Closed-form bounds for a C₁₇H₁₃ radical with three hexagons in the Hubbard model

The molecule is C₁₇H₁₃, with the SMILES [CH2]C(=C)c1cc2ccccc2c2ccccc12. Its 17 carbons, numbered in that order, have one π orbital each, and the 19 bonds are 1–2–3, 4–5–…–17, 2–4, 4–17, 6–11 and 12–17. The Hamiltonian is H = −t Σ hᵢⱼ + U Σ nᵢ↑nᵢ↓, where hᵢⱼ = Σσ (c†ᵢσ cⱼσ + h.c.) hops along a bond. Here t = 1 and U = 12, so energies are in units of t.

We bracket E₀, the lowest energy of this finite lattice model with 17 π electrons, from the bond graph and its spectrum. Working figures are rounded, while bounds come from interval arithmetic.

Bounds are rounded outwards (lower ones down, upper ones up), and working figures to the nearest. Gaps and percentages come from the printed bounds, and a percentage after “at least” is rounded down.

The graph is bipartite, with the nine atoms 1, 3, 4, 6, 8, 10, 12, 14 and 16 on one sublattice and eight on the other, so by Lieb's theorem the ground state has spin 1/2. Its adjacency matrix A has one zero eigenvalue, and the others are ±x, where y = x² solves y⁸ − 19y⁷ + 144y⁶ − 566y⁵ + 1254y⁴ − 1592y³ + 1117y² − 388y + 50 = 0. So x = 2.4865, 1.9855, 1.8478, 1.3319, 1.2641, 1.0967, 0.7654 and 0.5485. Dropping the repulsion gives E₀ ≥ −2Σx ≥ −22.653.

Langer and Mattis's bound splits H − 51 by spin, into two copies of Tσ + 3Σsᵢ(nᵢσ − ½), where Tσ is one spin's hopping and sᵢ = 2nᵢ,−σ − 1 = ±1 is conserved. With s the diagonal matrix of those signs, each is at least −½tr√(A² + 9 − 3(As + sA)). Changing sign on one sublattice reverses only the last term, so by concavity it can be dropped:
E₀ ≥ 51 − tr√(A² + 9) ≈ 51 − 2(3.8965 + 3.5975 + 3.5234 + 3.2824 + 3.2554 + 3.1942 + 3.0961 + 3.0497) − 3 = −5.7904, and the certified bound is E₀ ≥ −5.791.

Counting closed walks avoids the eigenvalues. From tr A² = 38, Jensen's inequality gives E₀ ≥ 51 − 17√(38/17 + 9) ≥ −5.983. The graph has 19 bonds, 27 two-bond paths, 38 three-bond paths, six three-armed stars and three 6-cycles, so tr A⁴ = 2×19 + 4×27 = 146 and tr A⁶ = 2×19 + 12×27 + 6×38 + 12×6 + 12×3 = 698. The Gauss rule with these moments of y = x² has nodes at the roots of 173y² − 1053y + 868, 0.983 and 5.104, with weights 11.834 and 5.166. It can only overestimate √(y + 9), whose fourth derivative is negative, so E₀ ≥ −5.792, which recovers 99% of the 0.192 that Jensen lost.

For upper bounds, let the two spins fill the negative levels of −A with opposite staggered potentials ±Δ. At Δ = 5.8, with ω = √(x² + Δ²), each eigenvalue ±x contributes −x²/ω to the hopping energy and Δ/ω to the total staggered moment.

x | eigenvalues | ω | x²/ω | Δ/ω
2.4865 | 2 | 6.3105 | 0.9797 | 0.9191
1.9855 | 2 | 6.1304 | 0.6431 | 0.9461
1.8478 | 2 | 6.0872 | 0.5609 | 0.9528
1.3319 | 2 | 5.9510 | 0.2981 | 0.9746
1.2641 | 2 | 5.9362 | 0.2692 | 0.9771
1.0967 | 2 | 5.9028 | 0.2038 | 0.9826
0.7654 | 2 | 5.8503 | 0.1001 | 0.9914
0.5485 | 2 | 5.8259 | 0.0516 | 0.9956
0.0000 | 1 | 5.8000 | 0.0000 | 1.0000

The hopping energy is −6.2130, and the moment per atom is m = 0.96933. Each atom's double occupancy is (1 − mᵢ²)/4, and uneven moments only lower the total, so this spin-density wave's repulsion is at most 51(1 − m²) ≈ 3.0804, and E₀ ≤ −3.132. A self-consistent unrestricted determinant reaches −3.135, with |n↑ − n↓| = 0.99 (1, 3), 0.97 (5, 7, 8, 9, 10, 13, 14, 15, 16) and 0.96 (2, 4, 6, 11, 12, 17) on the atoms in brackets.

A product of singlets puts the six-electron ground state on the hexagons {6, 7, 8, 9, 10, 11} and {12, 13, 14, 15, 16, 17} (at most −1.3998 each) and the two-electron one on 2–3 and 4–5 (6 − √40 = −0.3246 each), and leaves one electron on atom 1. The other five bonds average to zero, so E₀ ≤ −3.448.

With the product of singlets, −5.791 ≤ E₀ ≤ −3.448, a gap of 68% of that state's binding energy from separate atoms. A matrix-product state of bond dimension 200 reaches −4.103, so at least 27% of that gap is on the upper side. Redoing the closed-form constructions at other U gives:

U | E₀ ≥ | ≤ spin-density wave | ≤ product of singlets | gap to the best of these
0.5 | −20.762 | −20.534 | −18.081 | 1.1%
1 | −19.083 | −18.427 | −16.325 | 3.6%
2 | −16.284 | −14.301 | −13.290 | 14%
4 | −12.331 | −8.695 | −8.994 | 37%
8 | −7.995 | −4.636 | −5.040 | 59%
16 | −4.501 | −2.360 | −2.613 | 72%